Choosing N-representability conditions beyond P, Q and G: 9 electrons in 8 orbitals of the radical C[SiH]O with its C–Si bond stretched to 3.15 Å

The radical CH₅OSi (SMILES C[SiH]O), with its C–Si bond stretched from 1.90 to 3.15 Å. Bond lengths in Å: C–H4 1.08; C–H6 1.09. We keep 9 electrons in 8 atom-centred combinations of ROHF/cc-pVDZ orbitals of the doublet, and freeze the other 24. They are 1 = sp(O), 2 = sp(C→H4), 3 = s(H4), 4 = sp(C→H6), 5 = s(H6), 6 = sp(Si), 7 = sp(C), 8 = p(Si).

H = Σ h_pq E_pq + ½ Σ (pq|rs)(E_pq E_rs − δ_qr E_ps), where E_pq = a_p†a_q + b_p†b_q, and a and b annihilate up and down electrons. Our bounds are for this finite model, defined by these rounded integrals, with h_pq = h_qp, (pq|rs) = (qp|rs) = (rs|pq) and all others zero. Repulsion integrals under 5 were replaced by their mean field. All energies are in millihartree.
h11 = −2590, h22 = −3087, h33 = −2383, h44 = −3087, h55 = −2394, h66 = −2194, h77 = −2907, h88 = −1955, h13 = −1, h15 = −2, h16 = −12, h17 = −11, h18 = −75, h23 = −400, h24 = −135, h25 = −77, h26 = 1, h27 = −37, h28 = 1, h34 = −77, h35 = −29, h36 = −9, h37 = −12, h38 = 13, h45 = −396, h46 = 6, h47 = −42, h48 = 11, h56 = −11, h57 = −7, h58 = 12, h67 = −31, h68 = 124, h78 = 40
(11|11) = 866, (11|22) = 120, (11|33) = 103, (11|44) = 124, (11|55) = 114, (11|66) = 233, (11|77) = 136, (11|88) = 269, (22|22) = 797, (22|33) = 498, (22|44) = 634, (22|55) = 373, (22|66) = 182, (22|77) = 570, (22|88) = 169, (33|33) = 802, (33|44) = 374, (33|55) = 266, (33|66) = 156, (33|77) = 355, (33|88) = 142, (44|44) = 795, (44|55) = 495, (44|66) = 179, (44|77) = 571, (44|88) = 171, (55|55) = 799, (55|66) = 146, (55|77) = 354, (55|88) = 147, (66|66) = 456, (66|77) = 210, (66|88) = 365, (77|77) = 602, (77|88) = 195, (88|88) = 378
(18|18) = 5, (23|23) = 15, (24|24) = 63, (25|25) = 6, (27|27) = 55, (34|34) = 6, (37|37) = 7, (45|45) = 15, (47|47) = 56, (57|57) = 7, (68|68) = 70
(11|18) = −7, (11|47) = 5, (11|68) = 10, (11|78) = 7, (22|23) = 7, (22|24) = 28, (22|25) = 20, (22|27) = 9, (22|34) = 6, (22|35) = −6, (22|45) = −20, (22|47) = −28, (22|57) = 15, (22|67) = −10, (22|68) = −30, (33|23) = 28, (33|24) = 24, (33|25) = 13, (33|34) = −19, (33|35) = −8, (33|36) = −6, (33|37) = −27, (33|45) = −6, (33|47) = −24, (33|57) = 5, (33|68) = −19, (44|23) = −20, (44|24) = 28, (44|25) = 6, (44|27) = −26, (44|34) = 21, (44|35) = −6, (44|37) = 15, (44|45) = 6, (44|47) = 6, (44|67) = −11, (44|68) = −31, (55|23) = −6, (55|24) = 24, (55|25) = −18, (55|27) = −23, (55|34) = 13, (55|35) = −7, (55|37) = 5, (55|45) = 27, (55|56) = −5, (55|57) = −28, (55|68) = −24, (66|18) = −6, (66|24) = −6, (66|27) = 11, (66|37) = 6, (66|47) = 7, (66|57) = 7, (77|23) = −13, (77|24) = −6, (77|25) = 15, (77|27) = 21, (77|34) = 15, (77|37) = 14, (77|45) = −13, (77|47) = 19, (77|57) = 14, (77|67) = −6, (77|68) = −39, (88|27) = 8, (88|37) = 6, (88|47) = 11, (88|57) = 6
(23|24) = 6, (23|47) = −5, (24|25) = −5, (24|27) = −10, (24|34) = −5, (24|37) = −6, (24|45) = 6, (24|47) = −10, (24|57) = −6, (25|27) = 6, (27|45) = −5, (27|47) = 11, (27|57) = 6, (34|47) = 6, (37|47) = 6, (68|78) = 5

How cheaply can we bound the energy E of the lowest doublet to within 0.7? The variational 2-RDM (two-electron reduced density matrix) lower bound, or bootstrap, is a semidefinite program. Its unknowns are the one- and two-body moments (expectation values), and it minimizes ⟨H⟩ under conditions that the true state meets. The moments that it finds, the minimizer, need not be those of any state. They can be taken real, and averaged over spin rotations. For an open shell, averaging over rotations makes the program smaller but the bound weaker. We start with the sum rules ⟨N⟩ = 9, ⟨E_pq N⟩ = 9⟨E_pq⟩ and ⟨S²⟩ = ¾, and with ⟨O†O⟩ ≥ 0 for every O that removes two electrons (the P condition), adds two (Q) or moves one (G). At each step we try further conditions, going on to larger ones, up to a limit, if none gains much. We shortlist them by their results, and from that list keep the cheapest that meets the target, or else the cheapest that gains at least nine tenths as much as the best.

For orbital 1, say, α1 = a1†a1, β1 = b1†b1, α1′ = 1 − α1, n1 = E11, m1 = 2 − n1, q1 = n1 − 1, S1 is its spin, and z1, s1 and d1 project on zero, single and double occupation. A configuration lists the number of electrons in each orbital. The upper bound comes from a trial state, here the lowest doublet eigenvector, at −15304.96. Its main configurations, with their weights rounded down, are 21111210 27.0%, 22011210 12.3%, 21120210 11.9%, 21102210 7.2%, 20211210 7.0%, 22020210 4.8%. Numbers are computed in floating point unless they are called proved. Proved bounds are rounded outwards. Unproved energies and gains can be off by 1 in their last digit, as we round them so that they add up. Working uses the printed numbers, an expectation value given without working uses the unrounded moments, and a 0 may be a small number rounded.

Step 1. P, Q and G give −15312.53, which leaves a gap of 7.57. We show a few of the moments, rounded, in units of 10⁻⁴. We mostly pick ones that differ a lot from the trial state's, or that a test below depends on.
moment | meaning | trial state | minimizer
m6n8 | holes in sp(Si) times electrons in p(Si) | 1291 | 1410
S2·S7 | spin correlation of sp(C→H4) and sp(C) | 205 | 402
S4·S5 | spin correlation of sp(C→H6) and s(H6) | −4317 | −4386
S4·S7 | spin correlation of sp(C→H6) and sp(C) | 195 | 383
S7·S8 | spin correlation of sp(C) and p(Si) | −220 | −284
E87 | an electron from sp(C) to p(Si) | −2325 | −2442
E86² | a pair from sp(Si) to p(Si) | −2447 | −2626
Against the trial state, the minimizer changes the terms of H that move no electrons by −7.1. Among the others, it saves most on moving an electron from sp(C) to p(Si) (−1.3), then a pair from sp(Si) to p(Si) (−1.3), then an electron from sp(Si) to sp(C) (−0.8).

Erdahl's T1 condition is ⟨O†O + OO†⟩ ≥ 0 for any sum O of products of three annihilators. The three-body terms cancel. T2 is like T1, but for products of a creator followed by two annihilators. The negative eigenvalues of the whole T1 matrix, over spin orbitals, add up to −2199 in those units, with most weight on products of the orbitals 678 (7%), 457 (6%), 237 (6%) and 458 (5%). Those of T2 add up to −9432, led by 8†78 (2%), 7†45 (2%), 7†23 (2%) and 7†68 (2%).

To find the numbered tests, we scan thousands of simple inequalities at the minimizer, and pick a few that it breaks, favouring short ones with a large estimated gain. For contrast, we sometimes add one that it meets.

(1) This tests the spins and occupations of sp(C→H6), s(H6) and sp(C) with the T1 operators u = a4a5b7, v = a4b5a7 and w = a2b2a4, writing (u,v) for ⟨u†v + vu†⟩.
(u,u) = ⟨α4α5β7 + α4′α5′β7′⟩ = ⟨¼ + ¼ q4q5 + ¼ q4q7 + ¼ q5q7 + ⅓ S4·S5 − ⅓ S4·S7 − ⅓ S5·S7⟩ = 2500 + ¼(−4048) + ¼(−160) + ¼(70) + ⅓(−4386) − ⅓(383) − ⅓(−374) = 0.5
(v,v) = ⟨α4β5α7 + α4′β5′α7′⟩ = ⟨¼ + ¼ q4q5 + ¼ q4q7 + ¼ q5q7 − ⅓ S4·S5 + ⅓ S4·S7 − ⅓ S5·S7⟩ = 2500 + ¼(−4048) + ¼(−160) + ¼(70) − ⅓(−4386) + ⅓(383) − ⅓(−374) ≈ 3180
(w,w) = ⟨α2β2α4 + α2′β2′α4′⟩ = ⟨½ − ½ s2 + ½ q2q4⟩ = 5000 − ½(5861) + ½(−112) = 2013.5
(u,v) = ⟨−a5†b7†b5a7⟩ = ⟨⅔ S5·S7⟩ = ⅔(−374) ≈ −249
(u,w) = ⟨a5†b7†b2a2⟩ = ⟨½ E52E72⟩ = ½(−246) = −123
(v,w) = ⟨−a7†b5†b2a2⟩ = ⟨−½ E52E72⟩ = −½(−246) = 123
For O = 20u + 2v + w, (O,O) = 400(0.5) + 4(3180) + 2013.5 + 80(−249) + 40(−123) + 4(123) = −9414.5, which is impossible. The trial state gives 7892. Mixing in 9414.5/17306.5 ≈ 54% of the trial state would repair it, so alone it can close at most that much of the gap.

(2) An odd number of electrons in sp(O), sp(Si), sp(C) and p(Si) leaves a net spin. With Y = m1 + m6 − q7 − n8 and T = S1 + S6 + S7 + S8, Y + 2Tz is odd, so its square is at least 1, and averaging over rotations gives 3Y² + 4T² ≥ 3.
⟨Y²⟩ = ⟨1 + m1 + m6 + n8 + 2 z1 + 2 z6 − s7 + 2 d8 + 2 m1m6 − 2 m1q7 − 2 m1n8 − 2 m6q7 − 2 m6n8 + 2 q7n8⟩ = 10000 + 615 + 1319 + 1920 + 2(2) + 2(230) − 9068 + 2(254) + 2(42) − 2(11) − 2(641) − 2(451) − 2(1410) + 2(−331) = 154
⟨T²⟩ = ⟨¾ s1 + ¾ s6 + ¾ s7 + ¾ s8 + 2 S1·S6 + 2 S1·S7 + 2 S1·S8 + 2 S6·S7 + 2 S6·S8 + 2 S7·S8⟩ = ¾(611) + ¾(859) + ¾(9068) + ¾(1412) + 2(1) + 2(6) + 2(−440) + 2(−242) + 2(105) + 2(−284) = 7254.5
⟨3Y² + 4T² − 3⟩ = 3(154) + 4(7254.5) − 30000 = −520, which is impossible. The trial state gives 65.

T2′ extends T2 by letting each of its two squares add its own single annihilators, on any of the same orbitals, to O. Braces limit O to some orbitals. Three sets in braces give the orbitals for each of O's three factors. Doublet or quartet limits O to that spin. We can ask that a few orbitals have a positive reduced density matrix, with only the electron numbers and spins that the other orbitals can complete. Its higher moments are new unknowns, shared with any other condition on those orbitals. Occupation probabilities are only the diagonal of a density matrix: each pattern of up and down electrons on the orbitals gets a nonnegative probability.
A condition's cost is its number of Lagrange multipliers: one for an equation or inequality, and r(r + 1)/2 for each spin block with r rows, which makes 6304 for P, Q and G. Its least eigenvalue is that of its matrix at the current minimizer, in the moments' units, with a row for each distinct product of operators. Its gain is the rise in the bound when we add it and solve again. A density matrix has a row for each allowed state. Higher moments are chosen to make the least eigenvalue as large as possible, even where kept conditions share them.
To search for good orbitals for a type of condition, we estimate the gains of many choices, solve with up to three of the most promising, and list the best. Other candidates may just take the orbitals of a numbered test. In all we solve with 16 conditions, and list 10.
condition | cost | least eigenvalue | gain
(1) alone | 1 | – | 0.37
(2) alone | 1 | – | 0.06
occupation probabilities of {2,3,7} | 36 | 0.08 | 0.00
density matrix of {2,3,7} | 105 | −4.2 | 1.06
T1 on {2,4,5,7} | 220 | −51 | 0.75
T2′ on {2,7}†{2,7}{2,3,7} | 274 | −34 | 0.54
T2′ on {2,3,7} | 606 | −49 | 1.00
quartet T1 on {2,3,4,5,6,7,8} | 630 | −22 | 0.30
T1 on {2,4}{3,5,7}{2,4,5,6,7} | 940 | −56 | 2.76
density matrix of {1,6,7,8} | 944 | −0.89 | 0.40
We keep T1 on {2,4}{3,5,7}{2,4,5,6,7}, and the gap falls to 4.81.

Step 2.
moment | meaning | trial state | minimizer
q4q7 | excess electrons in sp(C→H6) times excess electrons in sp(C) | −112 | −148
S3·S7 | spin correlation of s(H4) and sp(C) | −216 | −325
S5·S7 | spin correlation of s(H6) and sp(C) | −202 | −303
E76 | an electron from sp(Si) to sp(C) | 2450 | 2546
E87 | an electron from sp(C) to p(Si) | −2325 | −2470

The negative eigenvalues of T1 add up to −1537, led by 678 (11%), 458 (5%), 238 (5%) and 457 (5%). Those of T2 add up to −6536, led by 8†78 (3%), 7†68 (2%), 6†67 (2%) and 8†68 (2%).

(3) This tests the amplitude for moving an electron from sp(C→H6) to p(Si) with the T1 operators u = a4a5a7, v = a5a6a7 and w = a5a7a8.
(u,u) = ⟨α4α5α7 + α4′α5′α7′⟩ = ⟨¼ + ¼ q4q5 + ¼ q4q7 + ¼ q5q7 + ⅓ S4·S5 + ⅓ S4·S7 + ⅓ S5·S7⟩ = 4
(v,v) = ⟨α5α6α7 + α5′α6′α7′⟩ = ⟨¼ + ¼ q5 + ¼ q7 − ¼ q5m6 + ¼ q5q7 − ¼ m6q7 + ⅓ S5·S6 + ⅓ S5·S7 + ⅓ S6·S7⟩ = 2006
(w,w) = ⟨α5α7α8 + α5′α7′α8′⟩ = ⟨¼ − ¼ q5 − ¼ q7 + ¼ q5q7 + ¼ q5n8 + ¼ q7n8 + ⅓ S5·S7 + ⅓ S5·S8 + ⅓ S7·S8⟩ = 2428
(u,v) = ⟨a4†a6 − a4†a6α5 − a4†a6α7⟩ = ⟨⅙ E46 − ⅙ E46q5 − ⅙ E46q7 + ⅙ E56E45 + ⅙ E76E47⟩ = 50
(u,w) = ⟨−a8†a4 + a8†a4α5 + a8†a4α7⟩ = ⟨−⅙ E84 + ⅙ E84q5 + ⅙ E84q7 − ⅙ E54E85 − ⅙ E74E87⟩ = 129
(v,w) = ⟨a8†a6 − a8†a6α5 − a8†a6α7⟩ = ⟨⅙ E86 − ⅙ E86q5 − ⅙ E86q7 + ⅙ E56E85 + ⅙ E76E87⟩ = −491
For O = 20u − v − w, (O,O) = 400(4) + 2006 + 2428 − 40(50) − 40(129) + 2(−491) = −2108, which is impossible. The trial state gives 1626.

We solve with 22 conditions, and list 12. From a long list like this one we also drop some at random, but never the best of all.
condition | cost | least eigenvalue | gain
(3) with any coefficients | 6 | −5.8 | 0.08
T1 on {5}{7}{4,6,8} | 27 | −5.8 | 0.08
occupation probabilities of {6,7,8} | 36 | 1.9 | 0.00
density matrix of {2,3,7} | 105 | −0.81 | 0.19
T2 on {6,7,8}†{2,3}{2,7} | 276 | −31 | 0.05
quartet T1 on {1,2,4,5,6,7,8} | 630 | −22 | 0.22
T1 on {2,7}{3,5}{2,3,4,5,6,8} | 877 | −27 | 0.57
T2′ on {1,4,5,6,7}†{4,5}{4,7} | 1155 | −16 | 0.10
T1 on {3,4}{2,3,4,7}{2,4,5,6,7,8} | 1675 | −31 | 1.11
T1 on {2,3,4,5,7,8} | 2695 | −38 | 1.22
T2′ on {2,3,4,7} | 2928 | −21 | 0.40
T2 on {2,3,4,5,7}†{2,3,5}{3,4,5} | 2950 | −13 | 0.23
We keep T1 on {3,4}{2,3,4,7}{2,4,5,6,7,8}, and the gap falls to 3.70.

Step 3.
moment | meaning | trial state | minimizer
m6n8 | holes in sp(Si) times electrons in p(Si) | 1291 | 1413
S5·S7 | spin correlation of s(H6) and sp(C) | −202 | −300
S7·S8 | spin correlation of sp(C) and p(Si) | −220 | −317
E76 | an electron from sp(Si) to sp(C) | 2450 | 2550
E87 | an electron from sp(C) to p(Si) | −2325 | −2473

The negative eigenvalues of T1 add up to −1202, led by 678 (14%), 458 (7%), 677 (4%) and 457 (4%). Those of T2 add up to −4901, led by 8†78 (4%), 7†68 (3%), 6†67 (3%) and 8†68 (2%).

(4) This tests the amplitude for moving an electron from sp(O) to p(Si) with the T1 operators u = a6a7a8, v = a1a6a7 and w = a4a5a8.
(u,u) = ⟨α6α7α8 + α6′α7′α8′⟩ = ⟨¼ m6 + ¼ n8 − ¼ m6q7 − ¼ m6n8 + ¼ q7n8 + ⅓ S6·S7 + ⅓ S6·S8 + ⅓ S7·S8⟩ = 127
(v,v) = ⟨α1α6α7 + α1′α6′α7′⟩ = ⟨½ − ¼ m1 − ¼ m6 + ½ q7 + ¼ m1m6 − ¼ m1q7 − ¼ m6q7 + ⅓ S1·S6 + ⅓ S1·S7 + ⅓ S6·S7⟩ = 4312
(w,w) = ⟨α4α5α8 + α4′α5′α8′⟩ = ⟨¼ − ¼ q4 − ¼ q5 + ¼ q4q5 + ¼ q4n8 + ¼ q5n8 + ⅓ S4·S5 + ⅓ S4·S8 + ⅓ S5·S8⟩ = 20
(u,v) = ⟨−a8†a1α6′ + a8†a1α7⟩ = ⟨⅙ E81 − ⅙ E81m6 + ⅙ E81q7 − ⅙ E86E61 − ⅙ E71E87⟩ = 783
(u,w) = ⟨a4†a5†a7a6⟩ = ⟨⅙ E46E57 − ⅙ E56E47⟩ = 8
(v,w) = 0
For O = 6u − v − w, (O,O) = 36(127) + 4312 + 20 − 12(783) − 12(8) + 2(0) = −588, which is impossible. The trial state gives 197. So alone it can close at most 588/785 ≈ 75% of the gap.

We solve with 14 conditions, and list 9.
condition | cost | least eigenvalue | gain
(4) alone | 1 | – | 0.05
occupation probabilities of {6,7,8} | 36 | 1.9 | 0.00
T1 on {1,8}{4,6}{5,7} | 172 | −21 | 0.07
T2 on {6,7,8}†{4,5}{5,6,7} | 681 | −24 | 0.12
density matrix of {1,6,7,8} | 944 | −0.94 | 0.46
T2′ on {1,6,7,8} | 2928 | −51 | 0.37
T1 on {2,4,5,6,7}{2,4,5,6,7,8}{3,4,5,6,7,8} | 6195 | −40 | 0.98
T1 on {1,2,4,5,6,7,8} | 6958 | −53 | 0.88
T2′ on {4,5,6,7,8}†{4,7,8}{4,5,6,8} | 7140 | −57 | 0.52
We keep T1 on {2,4,5,6,7}{2,4,5,6,7,8}{3,4,5,6,7,8}, and the gap falls to 2.72.

Step 4.
moment | meaning | trial state | minimizer
S2·S7 | spin correlation of sp(C→H4) and sp(C) | 205 | 257
S3·S7 | spin correlation of s(H4) and sp(C) | −216 | −274
S5·S7 | spin correlation of s(H6) and sp(C) | −202 | −247
E87 | an electron from sp(C) to p(Si) | −2325 | −2417
E86² | a pair from sp(Si) to p(Si) | −2447 | −2580
Against the trial state, the minimizer changes the terms of H that move no electrons by −1.02. Among the others, it saves most on moving an electron from sp(C) to p(Si) (−0.99), then a pair from sp(Si) to p(Si) (−0.94), then an electron from sp(Si) to sp(C) (−0.62).

The negative eigenvalues of T1 add up to −331, led by 678 (20%), 688 (6%), 778 (4%) and 677 (4%). Those of T2 add up to −1776, led by 6†67 (5%), 7†68 (5%), 8†78 (5%) and 8†68 (2%).

We solve with 10 conditions, and list 7.
condition | cost | least eigenvalue | gain
occupation probabilities of {6,7,8} | 36 | 1.9 | 0.00
quartet T1 | 1596 | −2.7 | 0.01
T1 on {3,5,6}{2,3,4,5}{2,4,5,6,7} | 1901 | −4.2 | 0.07
T2′ on {2,3,4,5}†{3,4,5,7}{2,3,4,5,7} | 6491 | −8.4 | 0.25
T1 on {1,2,4,5,6,7,8} | 6958 | −41 | 0.44
T2′ on {2,3,4,5,6,7,8}†{2,4,7}{2,3,4,5,7} | 15057 | −20 | 1.20
all of T1 | 15792 | −46 | 0.86
We keep T2′ on {2,3,4,5,6,7,8}†{2,4,7}{2,3,4,5,7}, and the gap falls to 1.52.

Step 5.
moment | meaning | trial state | minimizer
n8 | electrons in p(Si) | 1825 | 1890
S5·S6 | spin correlation of s(H6) and sp(Si) | 6 | 19
S7·S8 | spin correlation of sp(C) and p(Si) | −220 | −263
E87 | an electron from sp(C) to p(Si) | −2325 | −2405
E86² | a pair from sp(Si) to p(Si) | −2447 | −2556

The negative eigenvalues of T1 add up to −278, led by 678 (29%), 668 (7%), 778 (5%) and 688 (5%). Those of T2 add up to −1043, led by 8†78 (12%), 7†68 (7%), 6†67 (7%) and 8†68 (6%).

(5) Let T = S2 + S3, the spin of sp(C→H4) and s(H4), and R = S − T. They must couple to spin ½, so T·S = ½(S² + T² − R²) is 0 if T² = 0, and otherwise has these ranges: T² = ¾, −¼ to ¾; T² = 2, −½ to 1. So T² − T·S ≥ 0.
⟨T·R⟩ = ⟨S1·S2 + S2·S4 + S2·S5 + S2·S6 + S2·S7 + S2·S8 + S1·S3 + S3·S4 + S3·S5 + S3·S6 + S3·S7 + S3·S8⟩ = 1 + 99 + (−104) + (−7) + 220 + (−10) + 3 + (−104) + 98 + 12 + (−232) + 16 = −8
With T·S = T² + T·R, ⟨T² − T·S⟩ = ⟨−T·R⟩ = 8, so it holds. The trial state gives 23.5.

We solve with 8 conditions, and list 6.
condition | cost | least eigenvalue | gain
(5) alone | 1 | – | 0.00
occupation probabilities of {6,7,8} | 36 | 2.1 | 0.00
density matrix of {1,6,7,8} | 944 | −0.67 | 0.39
quartet T1 | 1596 | −11 | 0.05
quartet T2 on {1,2,3,4,6,7,8} | 10878 | −29 | 0.12
all of T1 | 15792 | −34 | 0.51
We keep all of T1, and the gap falls to 1.01.

Step 6.
moment | meaning | trial state | minimizer
S5·S6 | spin correlation of s(H6) and sp(Si) | 6 | 18
S6·S7 | spin correlation of sp(Si) and sp(C) | −218 | −234
S7·S8 | spin correlation of sp(C) and p(Si) | −220 | −234
E76 | an electron from sp(Si) to sp(C) | 2450 | 2491
E87 | an electron from sp(C) to p(Si) | −2325 | −2371

The negative eigenvalues of T2 add up to −365, led by 8†78 (9%), 7†68 (9%), 6†67 (8%) and 6†68 (5%).

We solve with 7 conditions, and list 6.
condition | cost | least eigenvalue | gain
occupation probabilities of {6,7,8} | 36 | 2.4 | 0.00
density matrix of {1,6,7,8} | 944 | −0.11 | 0.09
T2 on {1,4,5,6,7,8}†{1,4,6,8}{5,6,7,8} | 17277 | −7.1 | 0.07
T2′ on {1,2,4,5,6,7,8}†{1,6,7}{3,4,6,8} | 18756 | −17 | 0.21
quartet T2 | 25200 | −10 | 0.13
T2 on {2,3,4,5,6,7,8}†{5,6,7,8}{1,2,4,5,6,8} | 45402 | −8.7 | 0.10
We keep T2′ on {1,2,4,5,6,7,8}†{1,6,7}{3,4,6,8}, and the gap falls to 0.80.

Step 7.
moment | meaning | trial state | minimizer
n8 | electrons in p(Si) | 1825 | 1860
S5·S6 | spin correlation of s(H6) and sp(Si) | 6 | 14
S6·S7 | spin correlation of sp(Si) and sp(C) | −218 | −232
E76 | an electron from sp(Si) to sp(C) | 2450 | 2478
E87 | an electron from sp(C) to p(Si) | −2325 | −2356
Against the trial state, the minimizer changes the terms of H that move no electrons by −0.08. Among the others, it saves most on moving an electron from sp(C) to p(Si) (−0.34), then an electron from sp(Si) to sp(C) (−0.33), then an electron from sp(C→H6) to sp(C) (−0.15).

The negative eigenvalues of T2 add up to −176, led by 6†45 (5%), 6†68 (3%), 4†47 (3%) and 5†57 (2%).

condition | cost | least eigenvalue | gain
T2′ on {1,4,6,7,8} | 10455 | −1.4 | 0.03
quartet T2 | 25200 | −2.8 | 0.02
T2′ on {2,3,4,6,7,8}†{2,3,4,5,7}{2,4,5,7,8} | 27966 | −6.2 | 0.19
The last addition has cut the gain of quartet T2 from 0.13 to 0.02. We keep T2′ on {2,3,4,6,7,8}†{2,3,4,5,7}{2,4,5,7,8}, and the gap falls to 0.61.

These seven additions cost 86381, and meet the target. Leaving out each addition in turn would lose 0.00, 0.00, 0.00, 0.02, 0.18, 0.21 and 0.19. So T2′ on {2,3,4,5,6,7,8}†{2,4,7}{2,3,4,5,7}, the costliest that the target can spare, could now be dropped, which would save 15057 and leave a gap of 0.63. For comparison, P, Q and G would leave 1.86 with all of T1 at a cost of 15792, or 0.19 with all of T2′ at a cost of 164856.

For the member of the multiplet with Sz = S, which S₊ annihilates, instead of the average over rotations, P, Q and G alone would cost 18200 and leave an energy gap of 4.27.

For the conditions that we kept, the Lagrange multipliers write H as a constant plus terms with nonnegative expectation values (a sum-of-squares certificate, too long to print). Rounding them and the trial state, checking in exact arithmetic and rounding the result outwards proves −15305.57 ≤ E ≤ −15304.95.
Evaluating the certificate in the trial state shows where the remaining gap is, rounded so as to add up: 0.03 in Q, 0.14 in G, 0.03 in T2′ on {2,3,4,5,6,7,8}†{2,4,7}{2,3,4,5,7}, 0.18 in all of T1, 0.10 in T2′ on {1,2,4,5,6,7,8}†{1,6,7}{3,4,6,8} and 0.13 in T2′ on {2,3,4,6,7,8}†{2,3,4,5,7}{2,4,5,7,8}. The other conditions have under 0.01 each.